Temple and Schur bounds for Ni₄ as an open chain of 4

All 4 sites are Ni²⁺ (s = 1). H = Σ J Sᵢ·Sⱼ over 3 bonds (model values, cm⁻¹):
J = 15 on 1–2
J = 9 on 2–3
J = 4 on 3–4
Bound E(S), the lowest energy of total spin S, and find the ground state's spin.

Bounds are rounded outwards (lower ones down, upper ones up), and the terms of Schur's sum are rounded up. Errors and differences come from the printed numbers.

With S(…) summing spins, H is H₀ = 15 S₁·S₂ + 4 S(1,2,4)·S₃ plus V = −4 S₁·S₃ + 5 S₂·S₃. If S(1,2) and S(1,2,4) have spins a and b, H₀ has Kambe's levels ε = 7.5 a(a+1) − 2 b(b+1) + 2 S(S+1) − 34. Piece by piece,
  −4 S₁·S₃ ≥ −4×1×1 = −4
  5 S₂·S₃ ≥ −5×1×(1 + 1) = −10
So V ≥ −4 − 10 = −14.

By Weyl, a sector's nth level is at least its nth ε − 14; ρ is this bound for n = 2. Its first Kambe state has ⟨H⟩ = η ≥ E, where each bond of V adds J × projection factors × the dot product of the groups it joins. V's squared elements w to other states follow from 6j symbols, and only nonzero ones are listed. Temple gives E ≥ η − Σw/(ρ − η) if η < ρ. The Schur complement gives E ≥ L if L < ρ and Σ w/(ε − 14 − L) ≤ η − L.

S = 0, 3 multiplets: (a, b) = (0, 1) at ε = −38, (1, 1) at −23, (2, 1) at 7.
  η = −38 + 0 + 0 = −38, and ρ = −37.
  To (1, 1) at −23: w = (−4 − 5)²×4/3 = 108
  Temple: E ≥ −38 − 108/1 ≥ −146.00, worse than Weyl's −52.
  Schur: L = −47.91 works, as 108/10.91 ≤ 9.9 ≤ 9.91.

S = 1, 6 multiplets: (a, b) = (0, 1) at ε = −34, (1, 2) at −27, (1, 1) at −19, (1, 0) at −15, …
  η = −34 + 0 + 0 = −34, and ρ = −41.
  To (1, 2) at −27: w = (−4 − 5)²×5/9 = 45
  To (1, 1) at −19: w = (−4 − 5)²×1/3 = 27
  To (1, 0) at −15: w = (−4 − 5)²×4/9 = 36
  Temple fails, as η ≥ ρ.
  Schur: L = −46.41 works, as 45/5.41 + 27/13.41 + 36/17.41 ≤ 8.318 + 2.014 + 2.068 = 12.4 ≤ 12.41.

S = 2, 6 multiplets: (a, b) = (0, 1) at ε = −26, (1, 2) at −19, (1, 1) at −11, (2, 3) at −1, …
  η = −26 + 0 + 0 = −26, and ρ = −33.
  To (1, 2) at −19: w = (−4 − 5)²×1 = 81
  To (1, 1) at −11: w = (−4 − 5)²×1/3 = 27
  Temple fails, as η ≥ ρ.
  Schur: L = −39.78 works, as 81/6.78 + 27/14.78 ≤ 11.947 + 1.827 = 13.774 ≤ 13.78.

Diagonalization certifies −43.572 ≤ E(0) ≤ −43.571. Errors from that upper end, relative to η − E ≈ −38 + 43.571 = 5.571, with Schur and Ritz keeping the lowest Kambe states exactly:
  Weyl: ≥ −52 (151%)
  Temple: ≥ −146.00 (1839%)
  1 state: ≥ −47.91 (78%), ≤ −38 (100%)
  2 states: ≥ −43.625 (0.97%), ≤ −43.42 (2.7%)
Second-order perturbation theory, −38 − 108/15 ≈ −45.20, is too low by 29% of η − E.

For other spins Weyl gives E(3) ≥ −21 from (1, 2), E(4) ≥ 13 from (2, 3). That leaves S = 0 and 1 open. With every sector diagonalized, E(0) ≤ −43.571 and any other spin has E ≥ −40.498, so 0 is lowest, by at least 3.073 cm⁻¹.